Raising a lower bound a few operators at a time: 10 electrons in 7 orbitals of dichlorosilylene

Dichlorosilylene (Cl₂Si, SMILES Cl[Si]Cl, with its heavy atoms numbered from the left). It lies in the yz plane. Bond lengths in Å: Si–Cl3 2.05. We keep 10 electrons in 7 localized RHF/cc-pVDZ orbitals, and freeze the other 38. Filled in the mean field: 1 = σ(Si–Cl3), 2 = px(Cl1), 3 = px(Cl3), 4 = p(Cl1), 5 = s(Si). Empty: 6 = px(Si), 7 = σ*(Si–Cl3).

Let a_p and b_p remove an up and a down electron from orbital p, and E_pq = a_p†a_q + b_p†b_q. Then H = Σ h_pq E_pq + ½ Σ (pq|rs) (E_pq E_rs − δ_qr E_ps) is defined by these rounded integrals, with h_pq = h_qp and (pq|rs) = (qp|rs) = (rs|pq). Any others are set to zero. That can drop small repulsion integrals, apart from their mean field, which we add to h. With that and the rounding, this H is only a model of the active space. Energies are in millihartree.
h11 = −3668, h22 = −3034, h33 = −2972, h44 = −3043, h55 = −2768, h66 = −2620, h77 = −2660, h14 = −29, h15 = −156, h17 = 52, h23 = −18, h26 = 33, h36 = 4, h45 = 22, h47 = 2, h57 = −161
(11|11) = 628, (11|22) = 201, (11|33) = 461, (11|44) = 202, (11|55) = 281, (11|66) = 300, (11|77) = 411, (22|22) = 495, (22|33) = 171, (22|44) = 451, (22|55) = 216, (22|66) = 249, (22|77) = 223, (33|33) = 495, (33|44) = 171, (33|55) = 216, (33|66) = 249, (33|77) = 323, (44|44) = 516, (44|55) = 211, (44|66) = 235, (44|77) = 225, (55|55) = 453, (55|66) = 361, (55|77) = 334, (66|66) = 355, (66|77) = 315, (77|77) = 363
(13|13) = 51, (15|15) = 9, (16|16) = 6, (17|17) = 75, (24|24) = 27, (25|25) = 3, (26|26) = 26, (27|27) = 2, (35|35) = 3, (36|36) = 26, (37|37) = 13, (45|45) = 2, (46|46) = 2, (47|47) = 11, (56|56) = 73, (57|57) = 48, (67|67) = 21
(11|14) = −8, (11|15) = 24, (11|17) = −72, (11|23) = 2, (11|26) = 23, (11|36) = −27, (11|45) = 4, (11|47) = 24, (11|57) = 64, (22|14) = 3, (22|17) = 22, (22|23) = −4, (22|26) = −61, (22|36) = 17, (22|45) = −4, (22|47) = −32, (22|57) = −5, (33|14) = −8, (33|15) = 9, (33|17) = −82, (33|23) = −4, (33|26) = 17, (33|36) = −61, (33|45) = 3, (33|47) = 17, (33|57) = 45, (44|14) = 2, (44|17) = 20, (44|23) = −3, (44|26) = −54, (44|36) = 14, (44|45) = −5, (44|47) = −43, (44|57) = −8, (55|14) = 5, (55|17) = 52, (55|23) = 7, (55|26) = 33, (55|36) = 33, (55|47) = 17, (55|57) = −19, (66|14) = 4, (66|15) = 9, (66|17) = 35, (66|23) = 6, (66|26) = 27, (66|36) = 27, (66|47) = 11, (66|57) = 11, (77|15) = 14, (77|23) = 4, (77|26) = 23, (77|36) = 2, (77|47) = 18, (77|57) = 23
(12|67) = 2, (13|25) = 3, (13|27) = 3, (13|35) = 3, (13|37) = −14, (13|46) = 2, (13|56) = 15, (13|67) = 17, (14|17) = 8, (14|36) = 3, (15|17) = 9, (15|36) = 4, (15|57) = 18, (16|27) = 2, (16|35) = 3, (16|37) = 7, (16|56) = 6, (16|67) = 8, (17|23) = 4, (17|26) = 5, (17|36) = 33, (17|57) = −4, (23|26) = 3, (23|36) = 3, (24|27) = −3, (24|46) = −6, (24|67) = 4, (25|35) = 2, (25|56) = 13, (25|67) = 2, (26|36) = 4, (26|47) = 13, (26|57) = 2, (27|46) = 2, (27|56) = 2, (27|67) = 4, (35|37) = 4, (35|56) = 13, (35|67) = 5, (36|57) = −2, (37|56) = 8, (37|67) = 3, (45|57) = 5, (46|56) = 3, (46|67) = 2, (56|67) = 16

E₀ is the lowest energy of this finite-basis H for 10 electrons with total spin 0. ⟨H⟩ is linear in the moments γ_pq = ⟨E_pq⟩ and Γ(pq|rs) = ⟨E_pq E_rs⟩ − δ_qr γ_ps, the spin-free one- and two-electron reduced density matrices (RDMs). As H is real, we can take the state to be real, with γ_pq = γ_qp and Γ(pq|rs) = Γ(rs|pq) = Γ(qp|sr). Minimizing ⟨H⟩ over all values of the moments that meet a chosen set of necessary conditions is a semidefinite program, and gives a lower bound (the variational 2-RDM method, or bootstrap).

Our operators are the excitations E_pq, the triplet excitations M_pq = √6 b_p†a_q, the singlet pairs S_pq = b_q a_p + b_p a_q, the triplet pairs T_pq = √6 a_q a_p, the hole pairs S† and T†, and c_p = √2 a_p and c†. The square roots only clear fractions. Averaging a state over all directions of its spin leaves γ and Γ unchanged, so we always do so, for trial states too. Then γ and Γ determine the averages of our operators' products. Normal ordering gives
⟨E_pq†E_rs⟩ = δ_pr γ_qs + Γ(qp|rs)
⟨M_pq†M_rs⟩ = 3δ_pr γ_qs − Γ(qp|rs) − 2Γ(qs|rp)
⟨S_pq†S_rs⟩ = Γ(pr|qs) + Γ(ps|qr)
⟨T_pq†T_rs⟩ = Γ(pr|qs) − Γ(ps|qr)
For holes, add 2δ_pq w_rs + 2δ_rs w_pq − δ_ps w_rq − δ_rq w_ps to each Γ(pq|rs), where w = δ − γ.

The N-representability conditions that we impose are:
- Sum rules, two for the number of electrons and one for the total spin: Σ γ_pp = 10, Σ_r Γ(pq|rr) = 9γ_pq and Σ_r Γ(pr|rq) = −3γ_pq.
- Box bounds: 0 ≤ γ_pp ≤ 2, 0 ≤ Γ(pp|qq) ≤ 4, and any other γ is within ±1 and Γ within ±2.
- ⟨A†A⟩ ≥ 0 for each single operator A above.
- The square O†O has ⟨O†O⟩ ≥ 0 for every real combination O of the operators in a chosen basis, so that their moment matrix ⟨A†B⟩ is positive semidefinite. It has a block for each type of operator, and the constant 1 counts as type E. Complete blocks give the P (S, T), Q (S†, T†) and G (E, M) conditions.

This H is small enough to diagonalize, so we do that first. To make a trial state, we take the main kets of the exact lowest state, and optimize and round their amplitudes. This trial state, which we don't normalize, gives an upper bound. In its kets, pq creates the singlet pair a_p†b_q† + a_q†b_p†, and pp creates a_p†b_p†.
ψ = 200|11 22 33 44 55⟩ − 26|11 22 33 44 66⟩ − 10|22 33 44 55 77⟩ − 9|11 22 33 44 77⟩ − 6|11 22 44 55 66⟩ − 5|11 33 44 55 66⟩ − 5|17 22 36 44 55⟩ + 3|11 22 36 44 55⟩ + 2|11 22 33 44 57⟩ + 2|11 22 33 45 66⟩ − 2|11 22 37 44 56⟩ − 2|11 22 44 55 77⟩ − 2|11 26 33 47 55⟩ − 2|15 22 33 44 66⟩ − 2|15 22 33 44 77⟩ − |11 22 33 55 77⟩ + |11 22 36 44 57⟩ + |13 22 44 55 67⟩ − |17 22 33 44 66⟩ + |17 22 44 55 66⟩ + |22 33 44 66 77⟩ + |22 36 44 55 77⟩
Its energy is U ≈ −18270.116, and its correlation energy, counted from its first ket, is 21. The orbitals hold 1.99, 2.00, 1.99, 2.00, 1.96, 0.04 and 0.01 electrons, each rounded separately. By the gap we mean U minus the lower bound, and by a gain or loss a rise or fall of the lower bound. We also solve with complete blocks beforehand, and use that bound and E₀ to judge our progress and decide when to stop.

We start from an empty basis, and add 46 operators by a quick search that, after each solve, takes the candidate with the highest estimated gain per operator. That gives this basis:
Block E: E24, E42, E46
Block M: M11, M15, M17, M22, M26, M32, M33, M36, M41, M44, M45, M47, M55, M57, M62, M63, M66, M71
Block S†: S11†, S15†, S17†, S26†, S33†, S36†, S47†, S55†, S57†, S66†, S77†
Block T†: all but T14†, T23†, T26†, T34†, T45†, T47† and T57†
The bound is then −18517.9.

At each step we look for single operators or small groups that would rule out the current minimizer, and shortlist them, mainly by cheap estimates that use ψ. We try each candidate by solving again, and keep the one that raises the bound most per operator. Those that we show or work through are picked afterwards: the winner, and a sample that favours large gains and violations. Choices are made before rounding, and ties or very near ties are broken arbitrarily. Gains, losses and computed bounds follow from the rounded gaps, so a very small gain or loss shows as zero. Moments, matrix entries, weights and other diagnostics are each rounded from unrounded values, so they can disagree in the last digits, or show as zero when small. Numbers are computed in floating point unless they are called proved. Proved bounds are rounded outwards, and the windows between them come from the printed numbers, as do percentages. By the minimizer we mean the optimal moments, taken near their analytic centre if they aren't unique.

In tables, O combines the new operators, and perhaps some already in the basis, so that its square has a negative average at the minimizer.

Steps 1 to 6, showing only what we keep:
step | gap | add | O | ⟨O†O⟩ | in ψ | gain
1 | 247.8 | T34† | T34† + T37† | −6.6 | 0.01 | 34.2
2 | 213.6 | S44† | S44† + S55† | −8.0 | 0.08 | 31.1
3 | 182.5 | S22† | S22† − S47† | −8.0 | <0.01 | 26.2
4 | 156.3 | T57† | T36† − T57† | −7.8 | 0.12 | 14.3
5 | 142.0 | S45† | S45† + 0.7 S66† | −4.0 | 1.9 | 13.8
6 | 128.2 | S23† | S23† + S55† | −8.0 | 0.07 | 12.7

The dual solution is a certificate: it writes ⟨H⟩ as the bound plus nonnegative terms, such as weighted squares. A term's slack is its value in ψ, so the slacks add up to the gap and show where the bound, or ψ, falls short. In a tight certificate, an operator's square can therefore have a large weight only if the operator nearly annihilates ψ. A certificate's split into squares isn't unique, so squares that we quote in different places can come from different splits.

Step 7. The gap is 115.5. We try 31 candidates, and show 6.
Terms with most slack, taking at most one from each block: the square of S57† + 0.88 S55† + 0.75 S36† + 0.67 S66† + … with weight 15 has 29; the square of T13† − 0.4 T24† + 0.28 T37† + 0.24 T35† + … with weight 96 has 15.
The off-diagonal moments that lower the minimizer's energy most, relative to ψ, are Γ(17|36) = −0.86 (−0.11 in ψ; coefficient 66 in ⟨H⟩, counting every term with this moment), Γ(17|33) = 0.25 (0.00 in ψ; coefficient −164 in ⟨H⟩) and Γ(33|36) = 0.33 (0.03 in ψ; coefficient −122 in ⟨H⟩).
add | O | ⟨O†O⟩ | in ψ | gain
E31 | E31 + E46 | −3.9 | 0.01 | 7.9
M21, M53 | M21 − M53 | −3.9 | 0.12 | 11.6
M67, M76 | M67 − M76 | −9.2 | 0.23 | 8.1
T26, T47 | T26 + T47 | −7.1 | 0.16 | 7.2
T14† | T14† + T36† | −4.0 | <0.01 | 2.0
T23† | T17† − T23† | −8.0 | <0.01 | 24.0
We keep T23†, which puts a triplet pair into px(Cl1) and px(Cl3). Since T23† puts an electron into the nearly full px(Cl1), it nearly annihilates ψ, and its square averages to about 0 there. The new certificate has T23† in the square of T23† − 0.014 T17† + …, with weight 107, and its cross terms with T23† supply 3.0 of the coefficient 6 of Γ(13|72) in ⟨H⟩.

If a square averages to −v at the minimizer, forcing it up to zero should raise the bound by about kv²/2, where k is its stiffness. A new operator often gains more than that, since it allows other squares too. One extra solve gives the stiffness of every square: 1/k = gᵀ(∇²Φ)⁻¹g, where g is the gradient of that average with respect to the independent moments, and Φ = −μ Σ log det is the interior-point solver's barrier, summed over the blocks and scalar inequalities, at the central path's point with μ = gap/200. These estimates can be a poor guide, so we leave them out at steps where box bounds account for much of the gap.

Step 8. The gap is 91.5. We try 30 candidates, and show 7.
The minimizer has Γ(27|64) = 2 (0.00 in ψ; coefficient 4 in ⟨H⟩), γ22 = 1.99, γ77 = 0.12, Γ(22|44) = 3.94, Γ(24|42) = −1.97, Γ(24|67) = −2, Γ(66|77) = 0.23 and Γ(67|76) = −0.10. For O = M42 + M67,
⟨O†O⟩ = [3γ22 − 2Γ(22|44) − Γ(24|42)] + [3γ77 − 2Γ(66|77) − Γ(67|76)] − 2[Γ(24|67) + 2Γ(27|64)] = 0.06 + 0.00 − 4.00 = −3.94, against 0.04 in ψ.
Adding M42 and M67 would give the enlarged matrix the lowest eigenvalue −2.0, whose eigenvector's square has stiffness 18, which suggests a gain of 36. They gain 8.0, though neither helps alone.
Other candidates:
add | lowest eigenvector of the enlarged matrix | eigenvalue −v | eigenvector's square in ψ | k | kv²/2 | gain
E31 | 0.7 E46 + 0.7 E31 + … | −2.0 | <0.01 | 36 | 72 | 7.9
E76 | 0.7 E24 + 0.7 E76 + 0.06 E46 + … | −2.0 | 0.02 | 19 | 38 | 9.0
M67, M76 | 0.7 M67 − 0.7 M76 | −4.6 | 0.11 | 0.88 | 9.3 | 8.1
S14† | 0.7 S14† + 0.7 S36† + 0.07 S17† + 0.06 S66† + … | −2.0 | 0.02 | 0.22 | 0.4 | 2.3
T26, T47 | 0.7 T47 + 0.7 T26 | −3.6 | 0.08 | 4.6 | 30 | 7.1
T14† | 0.7 T14† + 0.7 T36† + 0.2 T17† + … | −2.1 | <0.01 | 0.25 | 0.6 | 2.1
We keep E76, which moves an electron from px(Si) to σ*(Si–Cl3). Since E76 takes an electron from the nearly empty px(Si), it nearly annihilates ψ, and its square averages to only 0.040 there. The new certificate has E76 in the square of E46 − 0.67 E42 + 0.3 E76 + 0.29 E24, with weight 23, and its cross terms with E76 supply 4.0 of the coefficient 8 of Γ(24|67) in ⟨H⟩.

Step 9. The gap is 82.5. We try 30 candidates, and show 7.
Slack in each block or other part of the certificate, leaving out any that rounds to zero: box bounds 8, single operators 2, M 19, S† 36, T† 18.
Terms with most slack: the square of S57† + 0.86 S55† + 0.73 S36† + 0.67 S66† + … with weight 16 has 29; the square of T13† − 0.39 T24† + 0.26 T37† + 0.24 T35† + … with weight 93 has 15; the square of M36 + 0.75 M17 + 0.31 M41 − 0.29 M66 + … with weight 29 has 12.
Off the diagonal, the energy is lowered most by Γ(17|36) = −0.88 (−0.11 in ψ; coefficient 66 in ⟨H⟩), Γ(17|33) = 0.28 (0.00 in ψ; coefficient −164 in ⟨H⟩), Γ(33|36) = 0.34 (0.03 in ψ; coefficient −122 in ⟨H⟩) and Γ(67|67) = −1.56 (0.01 in ψ; coefficient 21 in ⟨H⟩).
The minimizer has Γ(13|46) = −2 (0.00 in ψ; coefficient 4 in ⟨H⟩). For A = T14† and B = T36†,
⟨A†A⟩ = 6 − 3γ11 − 3γ44 + Γ(11|44) − Γ(14|41) = 0.01
⟨A†B⟩ = Γ(13|46) − Γ(16|43) = −2, ⟨B†B⟩ = 6 − 3γ33 − 3γ66 + Γ(33|66) − Γ(36|63) = 0.00
So O = A + B has ⟨O†O⟩ = −4.0, against less than 0.01 in ψ.
Adding T14† would give eigenvalue −2.0 and stiffness 0.21, so we expect 0.4. It gains 1.0.
Other candidates:
add | eigenvector | −v | in ψ | k | kv²/2 | gain
E31 | 0.7 E46 + 0.7 E31 + … | −2.0 | <0.01 | 40 | 80 | 7.9
E67 | 0.7 E67 + 0.7 E76 + … | −1.5 | 0.04 | 7.6 | 8.6 | 8.5
M14 | 0.7 M17 − 0.6 M14 − 0.2 M15 − 0.2 M26 + … | −0.18 | 0.029 | 19 | 0.3 | 1.9
M51 | 0.7 M51 − 0.6 M36 + 0.4 M26 + 0.1 M11 + … | −0.36 | 0.091 | 1.9 | 0.1 | 2.8
M67, M76 | 0.7 M67 − 0.7 M76 | −4.5 | 0.11 | 0.89 | 9.0 | 8.1
S14† | 0.7 S14† + 0.7 S36† + 0.07 S66† − 0.04 S77† + … | −2.0 | 0.02 | 0.20 | 0.4 | 1.3
We keep E67, which moves an electron from σ*(Si–Cl3) to px(Si).

Step 10. The gap is 74.0. We try 29 candidates, and show 9.
The minimizer has Γ(17|36) = −0.94 (−0.11 in ψ; coefficient 66 in ⟨H⟩), Γ(11|66) = 0.53 (0.08 in ψ), γ33 = 1.78, γ66 = 0.31, Γ(16|37) = 0.03, Γ(16|61) = −0.15, Γ(33|77) = 0.07 and Γ(37|73) = −0.01. For O = M16 − 0.3 M73,
⟨O†O⟩ = [3γ66 − 2Γ(11|66) − Γ(16|61)] + 0.09[3γ33 − 2Γ(33|77) − Γ(37|73)] + 0.6[Γ(16|37) + 2Γ(17|36)] = 0.02 + 0.47 − 1.11 = −0.62, against 0.44 in ψ.
Adding M16 and M73 would give eigenvalue −0.56 and stiffness 65, so we expect 10. They gain 16.7, though neither helps alone.
Other candidates:
add | eigenvector | −v | in ψ | k | kv²/2 | gain
E17, E57, E63 | 0.6 E17 − 0.6 E57 + 0.5 E63 | −0.59 | 0.38 | 55 | 10 | 20.1
E17, E63 | 0.9 E17 + 0.4 E63 | −0.33 | 0.25 | 260 | 14 | 19.7
E31 | 0.7 E46 + 0.7 E31 + 0.03 E67 + … | −1.9 | <0.01 | 44 | 79 | 8.4
M51 | 0.6 M51 − 0.5 M36 + 0.5 M26 + 0.2 M11 + … | −0.47 | 0.12 | 1.0 | 0.1 | 3.1
M75 | 0.5 M36 + 0.4 M17 − 0.4 M26 + 0.2 M75 + … | −0.20 | 0.53 | 34 | 0.7 | 4.1
S14† | 0.7 S14† + 0.7 S36† + 0.1 S66† + 0.04 S17† + … | −2.0 | 0.05 | 0.17 | 0.3 | 2.0
T14† | 0.7 T14† + 0.7 T36† + 0.1 T17† − 0.03 T15† + … | −2.0 | <0.01 | 0.19 | 0.4 | 1.4
T45† | 0.8 T45† + 0.5 T15† − 0.4 T17† + 0.03 T57† + … | −0.081 | 0.0007 | 48 | 0.2 | 0.6
We keep E17 and E63.

Step 11. The gap is 54.3. We try 30 candidates, and show 10.
(a) The minimizer has Γ(12|37) = −0.49 (0.00 in ψ; coefficient 0 in ⟨H⟩), Γ(17|32) = −0.48 (0.00 in ψ; coefficient 8 in ⟨H⟩), γ33 = 1.80 (1.99 in ψ), γ77 = 0.18, Γ(11|77) = 0.20, Γ(17|71) = −0.10, Γ(22|33) = 3.58 and Γ(23|32) = −1.77. For O = M23 − 0.9 M17,
⟨O†O⟩ = [3γ33 − 2Γ(22|33) − Γ(23|32)] + 0.81[3γ77 − 2Γ(11|77) − Γ(17|71)] + 1.8[2Γ(12|37) + Γ(17|32)] = 0.01 + 0.19 − 2.63 = −2.43, against 0.02 in ψ.
Adding M23 would give eigenvalue −1.4 and stiffness 3.6, so we expect 3.5. It gains 3.5.
(b) The minimizer has Γ(13|46) = −2 (0.00 in ψ; coefficient 4 in ⟨H⟩). For A = S14† and B = S36†,
⟨A†A⟩ = 2 − γ11 − γ44 + Γ(11|44) + Γ(14|41) = 0
⟨A†B⟩ = Γ(13|46) + Γ(16|43) = −2, ⟨B†B⟩ = 2 − γ33 − γ66 + Γ(33|66) + Γ(36|63) = 0.26
So O = A + 0.9B has ⟨O†O⟩ = −3.4, against 0.01 in ψ.
Adding S14† would give eigenvalue −1.9 and stiffness 0.13, so we expect 0.2. It gains 1.5.
(c) The minimizer has Γ(13|46) = −2 (0.00 in ψ; coefficient 4 in ⟨H⟩), γ11 = 1.91, γ66 = 0.30, Γ(13|31) = −1.75 and Γ(46|64) = −0.28. For O = E31 + E46,
⟨O†O⟩ = [γ11 + Γ(13|31)] + [γ66 + Γ(46|64)] + 2Γ(13|46) = 0.16 + 0.02 − 4.00 = −3.82, against 0.01 in ψ.
Adding E31 would give eigenvalue −1.9 and stiffness 58, so we expect 105, except that a gain can't exceed the gap. It gains 7.9.
Gains from other candidates: E36 → 4.0; E56 → 0.9; E66 → 3.2; M51 → 2.2; S57 and S66 → 2.2; T14 and T36 → 0.0; T14† → 0.9.
We keep E31, which moves an electron from σ(Si–Cl3) to px(Cl3).

Step 12. The gap is 46.4. We try 31 candidates, and show 7.
Slack by part: single operators 1.3, E 7.0, M 11.8, S† 19.2, T† 7.1.
Terms with most slack: the square of S57† + 0.99 S55† + 0.56 S11† + 0.4 S66† + … with weight 26 has 13; the square of E17 + 0.22 E63 with weight 115 has 7.
The minimizer has Γ(17|36) = −0.40 (−0.11 in ψ; coefficient 66 in ⟨H⟩), Γ(17|63) = −0.16 (0.01 in ψ; coefficient 66 in ⟨H⟩), Γ(17|71) = −0.10 (0.00 in ψ; coefficient 75 in ⟨H⟩), γ33 = 1.80, γ66 = 0.30, γ77 = 0.18, Γ(36|36) = −0.18 and Γ(36|63) = 0.03. For O = E17 + 0.5 E36 + 0.3 E63,
⟨O†O⟩ = [γ77 + Γ(17|71)] + 0.25[γ66 + Γ(36|63)] + 0.09[γ33 + Γ(36|63)] + Γ(17|63) + 0.6Γ(17|36) + 0.3Γ(36|36) = 0.080 + 0.083 + 0.165 − 0.160 − 0.240 − 0.054 = −0.126, against 0.12 in ψ.
Adding E36 would give eigenvalue −0.090 and stiffness 390, so we expect 1.6. It gains 4.1.
Other candidates:
add | eigenvector | −v | in ψ | k | kv²/2 | gain
E37 | 0.7 E37 + 0.6 E76 + 0.4 E67 − 0.1 E31 + … | −0.24 | 0.022 | 31 | 0.9 | 1.9
M14 | 0.7 M17 − 0.6 M14 + 0.3 M33 + 0.2 M57 + … | −0.19 | 0.020 | 21 | 0.4 | 1.5
M21, M37 | 0.7 M21 − 0.7 M37 | −1.3 | 0.01 | 8.2 | 6.9 | 2.8
M23 | 0.7 M23 − 0.7 M17 − 0.08 M33 + 0.06 M55 + … | −1.4 | 0.01 | 3.4 | 3.3 | 3.5
S57, S66 | 0.7 S57 + 0.7 S66 | −0.23 | 0.034 | 91 | 2.4 | 2.2
S13†, S37† | 0.7 S13† − 0.7 S37† | −0.25 | 0.002 | 250 | 7.8 | 15.9
We keep S13† and S37†. The new certificate has S37† in the square of S13† − 0.49 S37†, with weight 159, and its cross terms with S37† supply −155 of the coefficient −164 of Γ(17|33) in ⟨H⟩.

Step 13. The gap is 30.5. We try 30 candidates.
Slack by part: single operators 1.0, E 4.2, M 8.7, S† 10.6, T† 6.0.
Terms with most slack: the square of S55† + 0.74 S57† + 0.53 S11† + 0.4 S33† + … with weight 43 has 6; the square of T24† − 0.66 T35† − 0.46 T12† − 0.3 T37† + … with weight 50 has 4.2.
Off the diagonal, the energy is lowered most by Γ(17|33) = 0.12 (0.00 in ψ; coefficient −164 in ⟨H⟩), Γ(17|36) = −0.28 (−0.11 in ψ; coefficient 66 in ⟨H⟩) and Γ(26|44) = 0.09 (0.00 in ψ; coefficient −108 in ⟨H⟩).
As a check, we then solve for each operator not yet in block E, with these gains: the constant → 0.3; E11 → 0.4; E12 → 0.0; E13 → 0.1; E14 → 0.6; E15 → 0.8; E16 → 0.0; E21 → 0.1; E22 → 0.3; E23 → 1.8; E25 → 0.0; E26 → 0.0; E27 → 0.1; E32 → 0.1; E33 → 0.3; E34 → 0.0; E35 → 0.0; E36 → 2.2; E37 → 0.0; E41 → 0.0; E43 → 0.0; E44 → 0.4; E45 → 0.0; E47 → 0.0; E51 → 0.0; E52 → 0.0; E53 → 0.0; E54 → 0.0; E55 → 0.3; E56 → 1.3; E57 → 0.8; E61 → 0.0; E62 → 0.7; E64 → 0.0; E65 → 0.2; E66 → 0.1; E71 → 2.1; E72 → 0.0; E73 → 0.0; E74 → 0.0; E75 → 0.7; E77 → 0.1.
The best of these is also the best of our candidates. We keep E36, which moves an electron from px(Si) to px(Cl3).

Step 14. The gap is 28.34. We try 29 candidates, and show 9.
(a) The minimizer has γ47 = 0.044 (0.00 in ψ; coefficient 4 in ⟨H⟩), Γ(14|71) = 0.016 (0.000 in ψ; coefficient 16 in ⟨H⟩), γ44 = 1.985, γ77 = 0.067, Γ(14|41) = −1.965 and Γ(17|71) = −0.031. For O = E14 − 0.9 E17,
⟨O†O⟩ = [γ44 + Γ(14|41)] + 0.81[γ77 + Γ(17|71)] − 1.8[γ47 + Γ(14|71)] = 0.020 + 0.029 − 0.108 = −0.059, against 0.018 in ψ.
Adding E14 would give eigenvalue −0.052 and stiffness 190, so we expect 0.26. It gains 0.62.
(b) The minimizer has Γ(17|36) = −0.25 (−0.11 in ψ; coefficient 66 in ⟨H⟩) and Γ(17|71) = −0.031 (−0.003 in ψ; coefficient 75 in ⟨H⟩). For A = E17, B = E36, C = E63 and D = E71,
⟨A†A⟩ = γ77 + Γ(17|71) = 0.036
⟨A†B⟩ = Γ(17|63) = 0.006, ⟨B†B⟩ = γ66 + Γ(36|63) = 0.059
⟨A†C⟩ = Γ(17|36) = −0.254, ⟨B†C⟩ = Γ(36|36) = −0.11, ⟨C†C⟩ = γ33 + Γ(36|63) = 1.90
⟨A†D⟩ = Γ(17|17) = −0.164, ⟨B†D⟩ = Γ(17|36) = −0.25, ⟨C†D⟩ = Γ(17|63) = 0.01, ⟨D†D⟩ = γ11 + Γ(17|71) = 1.94
So O = A + 0.6B + 0.2C + 0.2D has ⟨O†O⟩ = −0.035, against 0.063 in ψ.
Adding E71 would give eigenvalue −0.030 and stiffness 3600, so we expect 1.6. It gains 3.22.
(c) The minimizer has Γ(56|76) = −0.15 (0.00 in ψ; coefficient 32 in ⟨H⟩), Γ(55|77) = 0.06, Γ(57|75) = −0.05 and Γ(66|66) = 0.07. For O = S57 + 0.8 S66,
⟨O†O⟩ = [Γ(55|77) + Γ(57|75)] + 1.28Γ(66|66) + 3.2Γ(56|76) = 0.01 + 0.09 − 0.48 = −0.38, against 0.049 in ψ.
Adding S57 and S66 would give eigenvalue −0.24 and stiffness 85, so we expect 2.4. They gain 1.81.
Gains from other candidates: the constant → 0.64; E62 → 1.01; M23 → 1.97; M75 → 1.12; S27† → 1.81; S56† → 1.65.
We keep E71, which moves an electron from σ(Si–Cl3) to σ*(Si–Cl3). The new certificate has E71 in the square of E17 + 0.22 E36 + 0.12 E63 + 0.08 E71, with weight 194, and its cross terms with E71 supply 31 of the coefficient 75 of Γ(17|17) in ⟨H⟩.

Step 15. The gap is 25.12. We try 30 candidates, and show 10.
(a) The minimizer has Γ(17|32) = −0.27 (0.00 in ψ; coefficient 8 in ⟨H⟩), γ33 = 1.95, γ77 = 0.07, Γ(17|71) = −0.04 and Γ(23|32) = −1.94. For O = E17 + E23,
⟨O†O⟩ = [γ77 + Γ(17|71)] + [γ33 + Γ(23|32)] + 2Γ(17|32) = 0.03 + 0.01 − 0.54 = −0.50, against 0.013 in ψ.
Adding E23 would give eigenvalue −0.27 and stiffness 120, so we expect 4.4. It gains 1.85.
(b) The minimizer has Γ(12|37) = −0.28 (0.00 in ψ; coefficient 0 in ⟨H⟩), γ11 = 1.97, Γ(12|21) = −1.97 and Γ(37|73) = −0.03. For O = E21 + 0.9 E37,
⟨O†O⟩ = [γ11 + Γ(12|21)] + 0.81[γ77 + Γ(37|73)] + 1.8Γ(12|37) = 0.00 + 0.03 − 0.50 = −0.47, against 0.003 in ψ.
Adding E21 and E37 would give eigenvalue −0.27 and stiffness 1.4, so we expect 0.05. They gain 2.07, and separately they gain 0.03 and 0.33.
(c) The minimizer has Γ(11|77) = 0.09 and Γ(22|33) = 3.88. For O = M17 − M23,
⟨O†O⟩ = [3γ77 − 2Γ(11|77) − Γ(17|71)] + [3γ33 − 2Γ(22|33) − Γ(23|32)] + 2[2Γ(12|37) + Γ(17|32)] = 0.07 + 0.03 − 1.66 = −1.56, against 0.02 in ψ.
Adding M23 would give eigenvalue −0.80 and stiffness 8.6, so we expect 2.8. It gains 2.06.
Gains from other candidates: E56 → 1.79; M21 and M37 → 1.69; M51 → 1.37; M56 and M67 → 2.23; M75 → 1.07; S57 and S66 → 2.00; S27† → 1.89.
We keep M23, which moves an electron from px(Cl3) to px(Cl1) and flips its spin.

Step 16. The gap is 23.06. We try 30 candidates, and show 6.
add | eigenvector | −v | in ψ | k | kv²/2 | gain
E56 | 0.7 E67 + 0.6 E56 − 0.2 E46 + 0.2 E76 + … | −0.12 | 0.020 | 140 | 1.0 | 1.77
M14 | 0.7 M14 + 0.5 M26 − 0.4 M17 − 0.4 M36 + … | −0.30 | 0.014 | 10 | 0.45 | 1.55
M51 | 0.7 M36 − 0.6 M51 + 0.1 M47 + 0.08 M41 + … | −0.32 | 0.049 | 0.92 | 0.05 | 1.52
M56, M67 | 0.8 M67 − 0.6 M56 | −0.38 | 0.052 | 33 | 2.4 | 2.14
S57, S66 | 0.8 S57 + 0.6 S66 | −0.26 | 0.032 | 81 | 2.7 | 1.92
S16† | 0.8 S13† − 0.6 S16† − 0.2 S37† | −0.033 | 0.0036 | 1000 | 0.54 | 1.08
We keep E56, which moves an electron from px(Si) to s(Si). The new certificate has E56 in the square of E67 + 0.81 E56 + 0.58 E31 − 0.51 E46 + …, with weight 13, and its cross terms with E56 supply 21 of the coefficient 32 of Γ(56|76) in ⟨H⟩.

Step 17. The gap is 21.29. We try 30 candidates, and show 11.
(a) The minimizer has Γ(36|57) = 0.40 (0.04 in ψ; coefficient −4 in ⟨H⟩). For A = E36, B = E75 and C = E71,
⟨A†A⟩ = γ66 + Γ(36|63) = 0.055
⟨A†B⟩ = Γ(36|57) = 0.40, ⟨B†B⟩ = γ55 + Γ(57|75) = 1.89
⟨A†C⟩ = Γ(17|36) = −0.20, ⟨B†C⟩ = γ15 + Γ(17|75) = 0.01, ⟨C†C⟩ = γ11 + Γ(17|71) = 1.94
So O = A − 0.2B + 0.1C has ⟨O†O⟩ = −0.050, against 0.071 in ψ.
Adding E75 would give eigenvalue −0.070 and stiffness 200, so we expect 0.49. It gains 2.20.
(b) The minimizer has Γ(16|35) = −0.13 (0.00 in ψ; coefficient 6 in ⟨H⟩), Γ(15|36) = −0.12 (0.00 in ψ; coefficient 8 in ⟨H⟩), γ11 = 1.97, γ66 = 0.09, Γ(11|55) = 3.82, Γ(15|51) = −1.90, Γ(33|66) = 0.12 and Γ(36|63) = −0.04. For O = M36 − 0.9 M51,
⟨O†O⟩ = [3γ66 − 2Γ(33|66) − Γ(36|63)] + 0.81[3γ11 − 2Γ(11|55) − Γ(15|51)] + 1.8[Γ(15|36) + 2Γ(16|35)] = 0.07 + 0.14 − 0.68 = −0.47, against 0.10 in ψ.
Adding M51 would give eigenvalue −0.28 and stiffness 1.3, so we expect 0.05. It gains 1.09.
Gains from other candidates: E15 → 0.61; E57 → 1.64; E73 → 0.52; M14 → 1.30; M14, M51 and M54 → 3.34; M75 → 1.41; S35† → 0.38; S56† → 0.97; T14† → 0.77.
We keep E75, which moves an electron from s(Si) to σ*(Si–Cl3).

Step 18. The gap is 19.09. We try 32 candidates, and show 11.
Terms with most slack: the square of M47 + 0.94 M17 + 0.74 M57 + 0.47 M15 + … with weight 24 has 3.4; the square of S55† + 0.41 S26† + 0.38 S17† + 0.32 S36† + … with weight 63 has 3.3; the square of T24† − 0.44 T12† − 0.39 T35† + 0.26 T46† + … with weight 80 has 2.7.
(a) The minimizer has Γ(16|35) = −0.11 (0.00 in ψ; coefficient 6 in ⟨H⟩), Γ(15|36) = −0.10 (0.00 in ψ; coefficient 8 in ⟨H⟩), γ11 = 1.98, γ66 = 0.09, Γ(11|55) = 3.83, Γ(15|51) = −1.91, Γ(33|66) = 0.12 and Γ(36|63) = −0.04. For O = M36 − 0.8 M51,
⟨O†O⟩ = [3γ66 − 2Γ(33|66) − Γ(36|63)] + 0.64[3γ11 − 2Γ(11|55) − Γ(15|51)] + 1.6[Γ(15|36) + 2Γ(16|35)] = 0.07 + 0.12 − 0.51 = −0.32, against 0.079 in ψ.
Adding M51 would give eigenvalue −0.24 and stiffness 1.3, so we expect 0.04. It gains 0.88.
(b) The minimizer has Γ(26|47) = −0.34 (−0.04 in ψ; coefficient 26 in ⟨H⟩) and Γ(17|26) = −0.23 (0.00 in ψ; coefficient 10 in ⟨H⟩). For A = E26, B = E74 and C = E71,
⟨A†A⟩ = γ66 + Γ(26|62) = 0.014
⟨A†B⟩ = Γ(26|47) = −0.34, ⟨B†B⟩ = γ44 + Γ(47|74) = 1.94
⟨A†C⟩ = Γ(17|26) = −0.23, ⟨B†C⟩ = γ14 + Γ(17|74) = 0.01, ⟨C†C⟩ = γ11 + Γ(17|71) = 1.94
So O = A + 0.2B + 0.1C has ⟨O†O⟩ = −0.071, against 0.086 in ψ.
Adding E26 and E74 would give eigenvalue −0.086 and stiffness 420, so we expect 1.6. They gain 3.22, and separately they gain 0.59 and 0.00.
Gains from other candidates: E12 → 0.16; E14, E26 and E74 → 4.01; E52 → 0.13; E73 → 0.68; M14 → 1.30; M75 → 1.10; S16† → 0.67; S56† → 0.60; T26† → 0.40.
We keep E26 and E74.

Step 19. The gap is 15.87. We try 30 candidates, and show 9.
Off the diagonal, the energy is lowered most by Γ(26|44) = 0.13 (0.00 in ψ; coefficient −108 in ⟨H⟩), Γ(17|33) = 0.06 (0.00 in ψ; coefficient −164 in ⟨H⟩), Γ(22|26) = 0.07 (0.00 in ψ; coefficient −122 in ⟨H⟩) and Γ(33|36) = 0.08 (0.03 in ψ; coefficient −122 in ⟨H⟩).
add | eigenvector | −v | in ψ | k | kv²/2 | gain
E14 | 0.7 E14 − 0.5 E26 + 0.4 E36 − 0.3 E17 + … | −0.090 | 0.0081 | 53 | 0.21 | 0.79
E15 | 0.7 E36 + 0.6 E15 + 0.4 E17 + 0.1 E63 + … | −0.022 | 0.017 | 870 | 0.21 | 0.60
E37 | 0.7 E37 + 0.6 E76 + 0.3 E67 + 0.2 E46 + … | −0.064 | 0.020 | 0.78 | <0.01 | 0.37
E57 | 0.8 E57 − 0.5 E36 − 0.3 E17 + 0.1 E75 + … | −0.053 | 0.023 | 380 | 0.53 | 0.88
M14 | 0.7 M14 + 0.5 M26 − 0.4 M36 − 0.4 M17 + … | −0.27 | 0.012 | 6.8 | 0.25 | 1.11
M51 | 0.7 M36 − 0.6 M51 − 0.1 M47 − 0.09 M15 + … | −0.24 | 0.048 | 0.45 | 0.01 | 0.87
S26, S36, S77 | 0.7 S77 + 0.6 S36 + 0.3 S26 | −0.17 | 0.029 | 18 | 0.26 | 0.32
S56† | 0.7 S56† + 0.7 S13† − 0.06 S37† | −0.21 | 0.005 | 34 | 0.75 | 0.60
T14† | 0.7 T14† + 0.7 T17† + … | −0.15 | <0.001 | 15 | 0.17 | 0.89
We keep M14, which moves an electron from p(Cl1) to σ(Si–Cl3) and flips its spin.

Step 20. The gap is 14.76. We try 30 candidates, and show 8.
add | eigenvector | −v | in ψ | k | kv²/2 | gain
E11 | 0.8 E26 + 0.5 E17 + 0.4 E36 − 0.05 E11 + … | −0.0086 | 0.021 | 4100 | 0.15 | 0.33
E57 | 0.8 E57 − 0.5 E36 − 0.3 E17 + 0.1 E75 + … | −0.054 | 0.021 | 410 | 0.60 | 1.08
M16, M53 | 0.8 M16 − 0.7 M53 | −0.31 | 0.054 | 17 | 0.82 | 0.68
M51 | 0.7 M36 − 0.6 M51 − 0.2 M26 − 0.08 M15 + … | −0.30 | 0.051 | 3.4 | 0.15 | 1.07
M54 | 0.8 M26 + 0.5 M54 − 0.2 M17 − 0.1 M23 + … | −0.085 | 0.031 | 9.3 | 0.03 | 0.27
S36, S77 | 0.7 S77 + 0.7 S36 | −0.18 | 0.030 | 11 | 0.18 | 0.21
S56† | 0.7 S56† + 0.7 S13† − 0.07 S37† | −0.24 | 0.005 | 41 | 1.2 | 0.88
S67† | S13† − 0.1 S37† + 0.1 S67† | −0.020 | 0.010 | 2200 | 0.44 | 1.20
We keep S67†, which puts a singlet pair into px(Si) and σ*(Si–Cl3). To see why S13† and S67† go together, note that S13†|17 22 36 44 55⟩ = S67†|11 22 33 44 55⟩ and S13†|13 22 44 55 67⟩ = −2 S67†|11 22 33 44 55⟩. In ψ, |17 22 36 44 55⟩, |13 22 44 55 67⟩ and |11 22 33 44 55⟩ have amplitudes −5, 1 and 200, so they cancel in S13† + 0.035 S67†. Its square averages to 0.00011 in ψ, against 0.0025 for S13† alone. The new certificate has S67† in the square of S13† − 0.39 S37† + 0.03 S67†, with weight 179, and its cross terms with S67† supply 12 of the coefficient 14 of Γ(16|37) in ⟨H⟩.

Steps 21 to 32, showing only what we keep:
step | gap | add | O | ⟨O†O⟩ | in ψ | gain
21 | 13.56 | S24† | S24† + 0.1 S67† | −0.025 | 0.016 | 1.49
22 | 12.07 | M51 | M36 − 0.9 M51 | −0.51 | 0.10 | 1.15
23 | 10.92 | M75 | M36 + M57 − 0.2 M75 − 0.1 M63 | −0.084 | 0.15 | 1.11
24 | 9.81 | E57 | E57 − 0.6 E36 − 0.2 E63 + 0.1 E75 | −0.046 | 0.059 | 0.91
25 | 8.90 | E22, E33 | E57 − 0.55 E22 + 0.55 E33 + 0.1 E75 | −0.015 | 0.010 | 0.99
26 | 7.91 | S56† | S56† + 0.8 S37† | −0.028 | 0.0023 | 0.51
27 | 7.40 | S35† | S37† + S56† + 0.9 S35† | −0.029 | 0.0028 | 0.64
28 | 6.76 | S16† | S16† + 0.8 S56† + 0.7 S35† | −0.017 | 0.0050 | 0.47
29 | 6.29 | E62 | E17 + 0.5 E26 + 0.07 E71 + 0.06 E62 + 0.06 E63 | −0.0055 | 0.0063 | 0.46
30 | 5.83 | E37 | E37 + 0.8 E76 | −0.085 | 0.027 | 0.24
31 | 5.59 | E65 | E37 + 0.9 E56 + 0.2 E65 | −0.050 | 0.011 | 0.68
32 | 4.91 | E27 | E27 + 0.6 E76 | −0.046 | 0.015 | 0.30

With 36 operators added, the bound is −18274.73 and the gap is 4.61. We stop here to keep the program small.

To judge what completing one block would gain, we can add up kv²/2 over the negative eigenvectors that it would have at the last minimizer:
block | lowest eigenvalue | Σ kv²/2 | gain
E | −0.032 | 0.10 | 2.14
M | −0.13 | 0.07 | 1.31
S | −0.14 | 0.49 | 1.20
S† | −0.011 | 0.08 | 0.57
T | 0.016 | 0 | 0.00
T† | −0.022 | <0.01 | 0.28
Completing every block, which gives all of P, Q and G, would leave a gap of 1.318. Adding the T1 and T2 conditions as well, ⟨O†O + OO†⟩ ≥ 0 for every cubic O, would leave 0.456.

To see which of the first 18 choices still matter, we take each out of the final basis in turn:
operators | gain when added | loss if removed now
T34† | 34.2 | 9.65
S44† | 31.1 | 30.0
S22† | 26.2 | 11.18
T57† | 14.3 | 0.66
S45† | 13.8 | 0.37
S23† | 12.7 | 32.1
T23† | 24.0 | 24.02
E76 | 9.0 | 27.2
E67 | 8.5 | 28.0
E17, E63 | 19.7 | 6.72
E31 | 7.9 | 8.15
S13†, S37† | 15.9 | 3.71
E36 | 2.2 | 2.71
E71 | 3.22 | 3.97
M23 | 2.06 | 1.10
E56 | 1.77 | 1.06
E75 | 2.20 | 1.37
E26, E74 | 3.22 | 0.46

Call an orbital full if it holds over 1.5 electrons in ψ, empty if under 0.5, and otherwise half-full. This is what the bound loses when a whole class of operators is taken out of the basis, leaving aside the constant and any linear operators:
block | takes electrons from | puts them into | operators | loss
E | empty | full | 8 | 24.76
E | full | full | 5 | 9.13
E | full | empty | 6 | 15.11
E | empty | empty | 2 | 28.1
M | full | full | 12 | 377
M | empty | full | 5 | 71.0
M | full | empty | 4 | 2.45
M | empty | empty | 1 | 7.20
S† | – | full, full | 11 | 494
S† | – | empty, full | 8 | 265.1
S† | – | empty, empty | 3 | 144.6
T† | – | full, full | 8 | 490
T† | – | empty, full | 8 | 382
T† | – | empty, empty | 1 | 1.52

The sum-of-squares certificate for the conditions that we chose, rounded to rational numbers and verified in exact arithmetic, proves E₀ ≥ −18274.74. These are some of its main squares:
weight | operator | slack
256 | E17 + 0.27 E36 − 0.08 E33 + 0.07 E71 + … | 0.26
117 | S55† + 0.27 S17† + 0.19 S57† + 0.17 S15† + … | 0.46
110 | S11† − 0.33 S17† + 0.12 S33† + 0.09 S47† + … | 0.12
60 | E57 − 0.29 E36 − 0.2 E22 + 0.19 E33 + … | 0.10
33 | M17 + 0.58 M36 − 0.41 M66 − 0.34 M44 + … | 0.21
22 | E56 + 0.78 E37 + 0.6 E31 + 0.4 E67 + … | 0.22
Note that E17|22 33 44 55 77⟩ = E71|11 22 33 44 55⟩. These kets have amplitudes −10 and 200 in ψ, so they cancel in E17 + 0.05 E71. Its square averages to 0.0064 in ψ, against 0.011 for E17 alone.

With the trial state, we have proved −18274.74 ≤ E₀ ≤ −18270.11, a window of 4.63, or 22% of ψ's correlation energy. Our earlier diagonalization gave E₀ ≈ −18270.56, so the lower bound is off by 4.18 and the upper by 0.45.